Ground-state bootstrap of three planar rotors with antiferromagnetic coupling

The angles φⱼ have period 2π, and nⱼ = −i ∂/∂φⱼ has no cut-off. H = n₁² + n₂² + n₃² + V, with
  V = −2 cos 2φ₁ + 4 cos(φ₁ − φ₃) + 4 cos(φ₁ − φ₂) + 4 cos(φ₂ − φ₃) − 4 cos 2φ₃.
Bound the ground energy E₀ on both sides.

Bounds are rounded outwards (lower ones down, upper ones up). Gaps and growth factors come from the printed numbers.

The ground state is invariant under (φ₁, φ₂, φ₃) → (−φ₁, −φ₂, −φ₃) and (φ₁, φ₂, φ₃) → (φ₁ + π, φ₂ + π, φ₃ + π). For an angle θ, write i[H, θ] = 2κm with [θ, m] = i, and V′ = i[m, V]. The stationarity of m sin tθ is the recursion 2κt⟨m cos tθ m⟩ = ⟨V′ sin tθ⟩ − ½κt³⟨cos tθ⟩. For instance, at t = 1:
  θ = 2φ₁: κ = 4, m = 0.5n₁, V′ = 2 sin 2φ₁ − 2 sin(φ₁ − φ₃) − 2 sin(φ₁ − φ₂)
    ⟨m cos θ m⟩ = 0.125 − 0.25⟨cos 2φ₁⟩ − 0.125⟨cos(φ₁ + φ₂)⟩ − 0.125⟨cos(φ₁ + φ₃)⟩ − 0.125⟨cos 4φ₁⟩ + 0.125⟨cos(3φ₁ − φ₃)⟩ + 0.125⟨cos(3φ₁ − φ₂)⟩
  θ = φ₁ − φ₃: κ = 2, m = 0.5n₁ − 0.5n₃, V′ = 2 sin 2φ₁ − 4 sin(φ₁ − φ₃) − 2 sin(φ₁ − φ₂) − 2 sin(φ₂ − φ₃) − 4 sin 2φ₃
    ⟨m cos θ m⟩ = −0.5 + 0.75⟨cos(φ₁ + φ₃)⟩ − 0.25⟨cos(φ₁ − φ₃)⟩ − 0.25⟨cos(φ₁ − φ₂)⟩ − 0.25⟨cos(φ₂ − φ₃)⟩ − 0.25⟨cos(3φ₁ − φ₃)⟩ + 0.5⟨cos(2φ₁ − 2φ₃)⟩ + 0.25⟨cos(2φ₁ − φ₂ − φ₃)⟩ + 0.25⟨cos(φ₁ + φ₂ − 2φ₃)⟩ − 0.5⟨cos(φ₁ − 3φ₃)⟩

For a real periodic F, H is the local energy ε = (H exp F)/exp F plus a positive form in the operators ∂ⱼ − ∂ⱼF. Take
  F = 0.4 cos 2φ₁ − 0.5 cos(φ₁ − φ₃) − 0.6 cos(φ₁ − φ₂) − 0.6 cos(φ₂ − φ₃) + 0.5 cos 2φ₃
  ∂₁F = −0.8 sin 2φ₁ + 0.5 sin(φ₁ − φ₃) + 0.6 sin(φ₁ − φ₂)
  ∂₂F = −0.6 sin(φ₁ − φ₂) + 0.6 sin(φ₂ − φ₃)
  ∂₃F = −0.5 sin(φ₁ − φ₃) − 0.6 sin(φ₂ − φ₃) − sin 2φ₃
  ε = −1.79 − 0.4 cos 2φ₁ + 0.48 cos(φ₁ + φ₂) + 0.9 cos(φ₁ + φ₃) + 2.64 cos(φ₁ − φ₃) + 2.5 cos(φ₁ − φ₂) + 0.6 cos(φ₂ + φ₃) + 2.5 cos(φ₂ − φ₃) − 2 cos 2φ₃ + 0.32 cos 4φ₁ − 0.4 cos(3φ₁ − φ₃) − 0.48 cos(3φ₁ − φ₂) + 0.25 cos(2φ₁ − 2φ₃) + 0.3 cos(2φ₁ − φ₂ − φ₃) + 0.36 cos(2φ₁ − 2φ₂) + 0.3 cos(φ₁ + φ₂ − 2φ₃) − 0.5 cos(φ₁ − 3φ₃) + 0.36 cos(φ₁ − 2φ₂ + φ₃) + 0.36 cos(2φ₂ − 2φ₃) − 0.6 cos(φ₂ − 3φ₃) + 0.5 cos 4φ₃
A sum of squares proves ε ≥ −6.8, so E₀ ≥ −6.8.

At level L, an operator O combines products of up to L of V's exponentials, and of up to L − 1 with one nⱼ. Every state has ⟨O†O⟩ ≥ 0, and the ground state is stationary and has ⟨O†[H, O]⟩ ≥ 0 too. The least and greatest ⟨H⟩ that they allow bound E₀, by exactly checked semidefinite duals. The gap is from the lower bound to the best trial energy, relative to the zero-point energy, E₀ − min V ≈ 5.42.

L | operators | lower, from ⟨O†O⟩ alone | lower | upper | gap | seconds
1 | 14 | −6.59 | −6.20 | none | 0.14 | 0.1
2 | 84 | −5.500 | −5.464 | −2.48 | 0.0048 | 23

Trial states give E₀ ≤ −5.00 (a product state) and E₀ ≤ −5.438 (all |nⱼ| ≤ 9). With constraints left out at level 2:

restriction | lower | distance from the best trial energy grows by
no new operator uses φ₁ − φ₂ | −5.496 | ×2.2
no new operator uses φ₂ − φ₃ | −5.497 | ×2.3
no new operator uses 2φ₃ | −5.56 | ×4.7

The constraints bound other means too. The last two columns are uncertified.

mean of | certified at level 2, with ⟨H⟩ ≤ the trial energy | an optimum of ⟨O†O⟩ ≥ 0 at level 1 | product state
cos(φ₁ − φ₂) | [−0.21, 0.01] | −0.35 | −0.050
cos(φ₁ − φ₃) | [−0.75, −0.61] | −0.36 | −0.74
cos(φ₂ − φ₃) | [−0.34, −0.10] | −0.39 | −0.18
cos 2φ₁ | [0.420, 0.500] | 0.58 | 0.51

The harmonic approximation min V + ½Σω, with min V ≈ −10.860 and ω ≈ 1.77, 4.47, 6.51, gives −4.485, which is provably too high.